The scattering parameter of the finite-range potential r²(1 − r⁶) in the d wave, bounded by its Born series

In the continuum in three dimensions, H = −∇² + g v(r) (ħ = 1, mass ½), with v(r) = r²(1 − r⁶) for r < 1 and v = 0 beyond. At zero energy and ℓ = 2 the radial function R approaches r² − a/r³. How tightly do N Born terms confine a at g = −32 and g = 80, and what changes with ℓ = 3?

Bounds are rounded outwards (lower ones down, upper ones up), as is the limit on the eigenvalues x, but coefficients in formulas go to the nearest. Percentages, except shares of μ, come from the printed numbers.

Expand R/r² = Σ(−g)ⁿfₙ from the free solution f₀ = 1. Later orders are bounded and solve −fₙ₊₁″ − 6fₙ₊₁′/r = v fₙ with fₙ₊₁′(1) = −5fₙ₊₁(1). Then a = m₀g − m₁g² + m₂g³ − …, with mₙ = fₙ₊₁(1).

v f₀ = r² − r⁸
f₁ = 3/100 − r⁴/36 + r¹⁰/150
m₀ = 2/225 ≈ 0.008888889
v f₁ = 3r²/100 − r⁶/36 − 3r⁸/100 + 31r¹²/900 − r¹⁸/150
f₂ = 53/84000 − r⁴/1200 + r⁸/3744 + r¹⁰/5000 − 31r¹⁴/239400 + r²⁰/75000
m₁ = 344/2315625 ≈ 0.0001485560
m₂ ≈ 2.667669×10⁻⁶, m₃ ≈ 4.858802×10⁻⁸, m₄ ≈ 8.878245×10⁻¹⁰, m₅ ≈ 1.623533×10⁻¹¹

These are moments of a positive measure μ on the eigenvalues x of the Birman–Schwinger kernel K = √v (−∇²)⁻¹ √v, and a = ∫ g dμ/(1 + gx). Here Tr K = 3/100 = 0.03 and Tr K² = 19/52500 ≈ 0.00036190, which exceeds each x², so 0 < x < 1/52. For g > −52, Jensen's inequality for dμ shows that (2g/225)/(1 + 516g/30875) is below a for repulsion and above it for attraction. For x dμ it gives a ≤ 2g/225 − (344g²/2315625)/(1 + 0.0179573g). For (1 − 52x)dμ, whose mean is (m₁ − 52m₂)/(m₀ − 52m₁) ≈ 0.00845139, it gives a ≥ 0.00207657g/(1 + 0.00845139g) + 0.00681232g/(1 + g/52). With m₀m₂ − m₁² ≈ 1.6437×10⁻⁹, m₀m₃ − m₁m₂ ≈ 3.5595×10⁻¹¹ and m₁m₃ − m₂² ≈ 1.0158×10⁻¹³, the two-point Gauss rule sharpens the first formula to (2g/225 + 0.0000439347g²)/(1 + 0.0216552g + 0.0000618010g²). Decimals are shown rounded, while these formulas, the Born sums and the bounds use unrounded ones. The tables use such rules for N moments, fixing nodes at the ends of the range as needed (Radau, Lobatto), and gaps are relative to a as found by direct integration.

At g = −32 the sector has no bound state, since 32 < 52:
N | Born sum | lower | upper | gap
1 | −0.2844 | −0.740 | −0.284 | 71%
2 | −0.4366 | −0.680 | −0.611 | 11%
3 | −0.5240 | −0.658 | −0.6420 | 2.5%
4 | −0.5749 | −0.6502 | −0.64662 | 0.55%
5 | −0.6047 | −0.64694 | −0.6467485 | 0.030%
6 | −0.6222 | −0.6467652 | −0.64675534 | 0.0015%
Direct integration (uncertified) gives −0.64675545, so the four-term sum misses by 11% and the Gauss rule by 0.021%.

At g = 80 the series diverges, its radius being below m₀/m₁ ≈ 59.84:
N | Born sum | lower | upper | gap
1 | 0.7111 | 0.280 | 0.712 | 136%
2 | −0.2396 | 0.304 | 0.337 | 10%
3 | 1.126 | 0.3138 | 0.3210 | 2.3%
4 | −0.8640 | 0.31723 | 0.3189 | 0.53%
5 | 2.045 | 0.317303 | 0.317397 | 0.030%
6 | −2.211 | 0.31737996 | 0.3173895 | 0.0030%
Direct integration (uncertified) gives 0.31738049, so the upper bound has 91% of the slack at N = 4.

With ℓ = 3, R approaches r³ − a/r⁴, R/r³ = Σ(−g)ⁿfₙ, f₀ = 1 and −fₙ₊₁″ − 8fₙ₊₁′/r = v fₙ with fₙ₊₁′(1) = −7fₙ₊₁(1):
v f₀ = r² − r⁸
f₁ = 3/140 − r⁴/44 + r¹⁰/170
m₀ = 6/1309 ≈ 0.004583652
v f₁ = 3r²/140 − r⁶/44 − 3r⁸/140 + 107r¹²/3740 − r¹⁸/170
f₂ = 2223/7330400 − 3r⁴/6160 + r⁸/5280 + 3r¹⁰/23800 − 107r¹⁴/1099560 + r²⁰/91800
m₁ = 8/176715 ≈ 0.00004527063
m₂ ≈ 4.976526×10⁻⁷, m₃ ≈ 5.612509×10⁻⁹
Now Tr K = 3/140 ≈ 0.021429 and Tr K² = 27/183260 ≈ 0.00014733, so 0 < x < 1/82. For g > −82, 0.00150241g/(1 + 0.00512143g) + 0.00308125g/(1 + g/82) ≤ a ≤ 6g/1309 − (8g²/176715)/(1 + 0.0109928g). At g = −32 that is −0.21921 ≤ a ≤ −0.21819, around the integrated −0.2185914, a gap of 0.47% instead of 2.5%. The Gauss rule (6g/1309 + 0.0000179868g²)/(1 + 0.0138007g + 0.0000277317g²) gives a ≤ −0.2185815. Numerically, the largest x is 1/87.77 instead of 1/54.67, and its share of μ 82% instead of 89%.